Casimir bounds for Cr₁₃ as a 13-site fragment of the triangular lattice

All 13 sites are Cr³⁺ (s = 3/2). H = Σ J Sᵢ·Sⱼ over 20 bonds (model values, cm⁻¹):
J = 16 on the path 5–6–…–9, 1–2, 1–5, 2–5, 2–6, 3–4, 3–8, 3–9, 4–9, 5–10, 5–11, 6–11, 8–12, 9–12, 9–13, 10–11, 12–13
Bound E₀, the lowest of its 6.7×10⁷ energies, by splitting H into solvable pieces.

Bounds are rounded outwards (lower ones down, upper ones up). Gaps, the slack and its shares come from the printed numbers.

If H is a sum of pieces, E₀ is at least the sum of their lowest eigenvalues. S(A) sums the spins on the sites A, so S(A)² = Σ s(s+1) + 2Σ Sᵢ·Sⱼ. Two such spins of sizes a and b, coupled to c (written a ⊗ b → c), have S(A)·S(B) = [c(c+1) − a(a+1) − b(b+1)]/2. Images are under the 8 symmetries generated by (3 12)(4 13) and (1 4)(2 3)(5 9)(6 8)(10 13)(11 12).

Minimizing each bond, E₀ ≥ −20×16×(3/2)×(3/2 + 1) = −1200. That would need S₅·S(1,2,6,10,11) = −5×3.75 = −18.75, below its minimum −12.75.

A star is a site with some of its neighbours. A linear program shares the couplings among stars:
  8 S₅·S(1,2,6,10,11) ≥ −8×(3/2)×(15/2 + 1) = −102; likewise S₉·S(3,4,8,12,13)
  8 S₆·S(2,5,7,11) ≥ −8×(3/2)×(6 + 1) = −84; likewise S₈·S(3,7,9,12)
  8 S₂·S(1,5,6) ≥ −8×(3/2)×(9/2 + 1) = −66; likewise S₃·S(4,8,9), S₁₁·S(5,6,10) and S₁₂·S(8,9,13)
  8 S₁·S(2,5) ≥ −8×(3/2)×(3 + 1) = −48; likewise S₄·S(3,9), S₁₀·S(5,11) and S₁₃·S(9,12)
  8 S₇·S(6,8) ≥ −8×(3/2)×(3 + 1) = −48
Pairs in several pieces get their full J: 2×8 = 16 on 1–2, 1–5, 2–5, 2–6, 5–6, 6–7 (and pairs equivalent by symmetry). So E₀ ≥ −2×102 − 2×84 − 4×66 − 4×48 − 48 = −876. No weights do better: ⟨Sᵢ·Sⱼ⟩ = −3.1875 on 1–2, 3–4, 10–11, 12–13; −2.8125 on 1–5, 4–9, 5–10, 9–13; −2.4375 on 2–5, 3–9, 5–11, 9–12; −2.625 on 2–6, 3–8, 6–11, 8–12; −2.25 on 5–6, 8–9; −3 on 6–7, 7–8 obeys all such inequalities at this energy. But it makes S(1,2,5)² = 11.25 + 2×(−3.1875 − 2.8125 − 2.4375) = −5.625, below its minimum 0.75.

Adding triangles:
  16 S₆·S(2,5,7,11) ≥ −16×(3/2)×(6 + 1) = −168; likewise S₈·S(3,7,9,12)
  8 S(1,2,5)² ≥ 8×(1/2)×(3/2) = 6; likewise S(3,4,9)², S(5,10,11)² and S(9,12,13)²
Subtract the squares' s(s+1) terms, 96×3.75 = 360. So E₀ ≥ −2×168 + 4×6 − 360 = −672. Bicliques such as S(1,6)·S(2,5) gain nothing.

S(A)², S(B)² and S(A)·S(B) commute, so mixed pieces are solvable too, bonded or not:
  13.1 S₆·S(2,5,7,11) + 1.95 S(2,5,7,11)² is least at 3/2 ⊗ 5 → 7/2: 13.1×(−9) + 1.95×30 = −59.4 [2 images]
  −3.9 S₇·S(2,5,6,11) + 1.45 S(2,5,6,11)² is least at 3/2 ⊗ 2 → 7/2: −3.9×3 + 1.45×6 = −3 [2 images]
  16 S₁·S(2,5) + 4.6 S(2,5)² is least at 3/2 ⊗ 2 → 1/2: 16×(−4.5) + 4.6×6 = −44.4 [4 images]
  6.8 S₇·S(6,8) ≥ −6.8×(3/2)×(3 + 1) = −40.8
  −6.8 S₂·S₁₁ ≥ −6.8×(3/2)×(3/2) = −15.3; likewise S₃·S₁₂
Pairs in several pieces get their full J: 9.2 + 3.9 + 2.9 = 16 on 2–5; 13.1 + 2.9 = 16 on 2–6, 5–6; 3.9 − 3.9 = 0 on 2–7, 5–7; 3.9 + 2.9 − 6.8 = 0 on 2–11; 13.1 + 6.8 − 3.9 = 16 on 6–7 (and pairs equivalent by symmetry). Subtract the squares' s(s+1) terms, 64×3.75 = 240. So E₀ ≥ −2×59.4 − 2×3 − 4×44.4 − 40.8 − 2×15.3 − 240 = −613.8.

Any state's mean energy bounds E₀ from above. A collinear state with 2, 3, 5, 7, 9, 11, 12 down frustrates 2–5, 3–9, 5–11, 9–12 and gives −16×36 + 4×36 = −432. In a coupled state Sᵢ acts as gᵢS(A) (projection theorem), with g = 1 at first. Joining A to B adds the energy K times the product S(A)·S(B), where K = Σ J gᵢgⱼ over the bonds between them:
  Align S(2,5) to 3: g = 1/2, inner bonds 16×2.25 = 36.
  Align S(3,12) to 3: g = 1/2.
  Align S(4,8,13) to 9/2: g = 1/3.
  Align S(6,10) to 3: g = 1/2.
  Align S(7,11) to 3: g = 1/2.
  S(3,12) with S₉, 3 ⊗ 3/2 → 7/2: product (15.75 − 12 − 3.75)/2 = 0, K = 2×16×(1/2) = 16, energy 0; g scales by (12 + 0)/15.75 = 16/21 and 5/21.
  S₁ with S(2,5), 3/2 ⊗ 3 → 3/2: product (3.75 − 3.75 − 12)/2 = −6, K = 2×16×(1/2) = 16, energy −96; g scales by (3.75 − 6)/3.75 = −3/5 and 8/5.
  S(3,9,12) with S(4,8,13), 7/2 ⊗ 9/2 → 1: product (2 − 15.75 − 24.75)/2 = −19.25, K = 4×16×(1/3)×(8/21) + 3×16×(5/21)×(1/3) = 752/63, energy −2068/9; g scales by (15.75 − 19.25)/2 = −7/4 and 11/4.
  S(3,4,8,9,12,13) with S(7,11), 1 ⊗ 3 → 2: product (6 − 2 − 12)/2 = −4, K = 16×(1/2)×(11/12) = 22/3, energy −88/3; g scales by (2 − 4)/6 = −1/3 and 4/3.
  S(1,2,5) with S(3,4,7,8,9,11,12,13), 3/2 ⊗ 2 → 7/2: product (15.75 − 3.75 − 6)/2 = 3, K = 16×(2/3)×(4/5) = 128/15, energy 25.6; g scales by (3.75 + 3)/15.75 = 3/7 and 4/7.
  S(1…5,7,8,9,11,12,13) with S(6,10), 7/2 ⊗ 3 → 1/2: product (0.75 − 15.75 − 12)/2 = −13.5, K = 3×16×(12/35)×(1/2) + 3×16×(8/21)×(1/2) = 608/35, energy −8208/35.
So E₀ ≤ 36 − 96 − 2068/9 − 88/3 + 25.6 − 8208/35 < −528.02, with S = 1/2.

method | certified E₀ | relative gap to −560.24
20 bonds | ≥ −1200.00 | 114%
+ 95 stars | ≥ −876.00 | 56%
+ 8 triangles | ≥ −672.00 | 20%
+ 6 bicliques | ≥ −672.00 | 20%
11 pieces as above | ≥ −613.80 | 9.6%
best mixed pieces found on pairs, ≤ 6 connected sites, stars or bicliques (0.2 s) | ≥ −611.42 | 9.1%
SDP, ⟨O†O⟩ ≥ 0 for O linear in the spins (23 moments, <0.1 s) | ≥ −733.95 | 31%
SDP, O quadratic (632 moments, 0.7 s) | ≥ −571.81 | 2.1%
collinear | ≤ −432.00 | 23%
coupled | ≤ −528.02 | 5.8%
matrix-product state (80 multiplets kept, S = 3/2, 2 s) | ≤ −560.24 | 0

Uncertified ⟨Sᵢ·Sⱼ⟩, averaged over images, in the matrix-product state (coupled state in brackets): −2.67 (−2.62) on 1–2, −2.65 (−2.09) on 1–5, 1.29 (0.96) on 2–5, −2.47 (−2.44) on 2–6, −1.96 (−1.92) on 5–6, −2.55 (−2.20) on 6–7. The last split's slack, −560.24 + 613.8 = 53.56, divides among its pieces by how far their means in that state (from unrounded correlations) exceed their minima:
piece | mean | minimum | share with images
16 S₁·S(2,5) + 4.6 S(2,5)² | −38.76 | −44.4 | 42%
−3.9 S₇·S(2,5,6,11) + 1.45 S(2,5,6,11)² | 4.4 | −3 | 28%
6.8 S₇·S(6,8) | −34.6 | −40.8 | 12%
13.1 S₆·S(2,5,7,11) + 1.95 S(2,5,7,11)² | −56.9 | −59.4 | 9%
−6.8 S₂·S₁₁ | −12.8 | −15.3 | 9%